Particular solutions in a convex pentagon

The vertices are A(0, 0), B(3, 0), C(2, 2), D(1, 3) and E(0, 2), anticlockwise. Enclose the lowest eigenvalues of the continuum −∇² with hard walls.

Bounds are rounded outwards (lower ones down, upper ones up), and the relative error ε is rounded up.

In polar coordinates about a corner, with θ = 0 on the next side and continuous across the polygon, write [ν] = J_ν(1.85r) sin νθ. If ν is a multiple of 180°/angle, this vanishes on both adjacent sides. The sum u of the terms below solves −∇²u = 1.85²u exactly, and is fitted to be small on the walls. Every fit starts from an accurate finite-element estimate of the level.

corner | angle | terms | r, θ at (1.2, 1.2) | value there
A | 90° | 0.35[2] − 0.1[4] | 1.697, 45.0° | 0.1699
B | 63.43° | −0.16[2.838] | 2.163, 29.7° | −0.0703
C | 161.57° | 1.23[1.114] − 0.06[2.228] − 0.92[3.342] − 1.11[4.456] | 1.131, 90.0° | 0.7505
D | 90° | −2.04[2] + 0.04[4] | 1.811, 51.3° | −0.9469
E | 135° | 1.76[4/3] + 0.87[8/3] − 1.41[4] | 1.442, 56.3° | 1.1017

side | u at its midpoint, corner by corner | proved bound on its size along the side
AB | −0.1538 + 0.2872 − 0.1187 = 0.0147 | 0.016
BC | −0.0262 − 0.1084 + 0.1388 = 0.0042 | 0.012
CD | 0.0070 − 0.0082 + 0.0070 = 0.0058 | 0.0098
DE | 0.0458 + 0.0132 − 0.0565 = 0.0025 | 0.0073
EA | −0.0129 + 0.4035 − 0.3903 = 0.0003 | 0.016

On the disc of radius 1.05 about (1.2, 1.2), the angular mean of u is 1.005 J₀(1.85r), whose square integrates to 1.005²π×1.05²(J₀² + J₁²), with J₀ = 0.257 and J₁ = 0.580 at the rim. So ‖u‖ ≥ 1.18. Then ε = (wall maximum)√area/‖u‖ ≤ 0.016√6/1.18 ≤ 0.034, and Moler–Payne puts a level between 1.85²/(1 ± ε), in [3.30, 3.55]. It is λ₁, since finite elements prove λ₂ ≥ 7.60. Longer sums, with the wavenumber refitted, give:

terms | relative error ε | lower | upper | time
16 | 0.0038 | 3.422 | 3.449 | 0.2 s
24 | 0.00017 | 3.4351 | 3.4364 | 0.2 s
32 | 7.4×10⁻⁶ | 3.435721 | 3.435773 | 0.3 s
40 | 9.1×10⁻⁸ | 3.43574628 | 3.43574691 | 0.3 s

With one corner left out and all 32 terms placed at the others, ε is 0.020 without C (ν = 1.114), 0.016 without E (ν = 4/3), 8.2×10⁻⁵ without B (ν = 2.838), 1.2×10⁻⁵ without A (ν = 2) and 1.2×10⁻⁵ without D (ν = 2).

Higher levels are enclosed in the same way, and numbered by finite-element bounds on their neighbours.

level | the one before ≤ | the next ≥ | ε, 40 terms | enclosure
2 | 3.44 | 9.05 | 7.2×10⁻⁷ | 7.666395 to 7.666407
3 | 7.67 | 13.3 | 4.9×10⁻⁷ | 9.1374592 to 9.1374683
4 | 9.14 | 15.1 | 7.8×10⁻⁶ | 13.53451 to 13.53474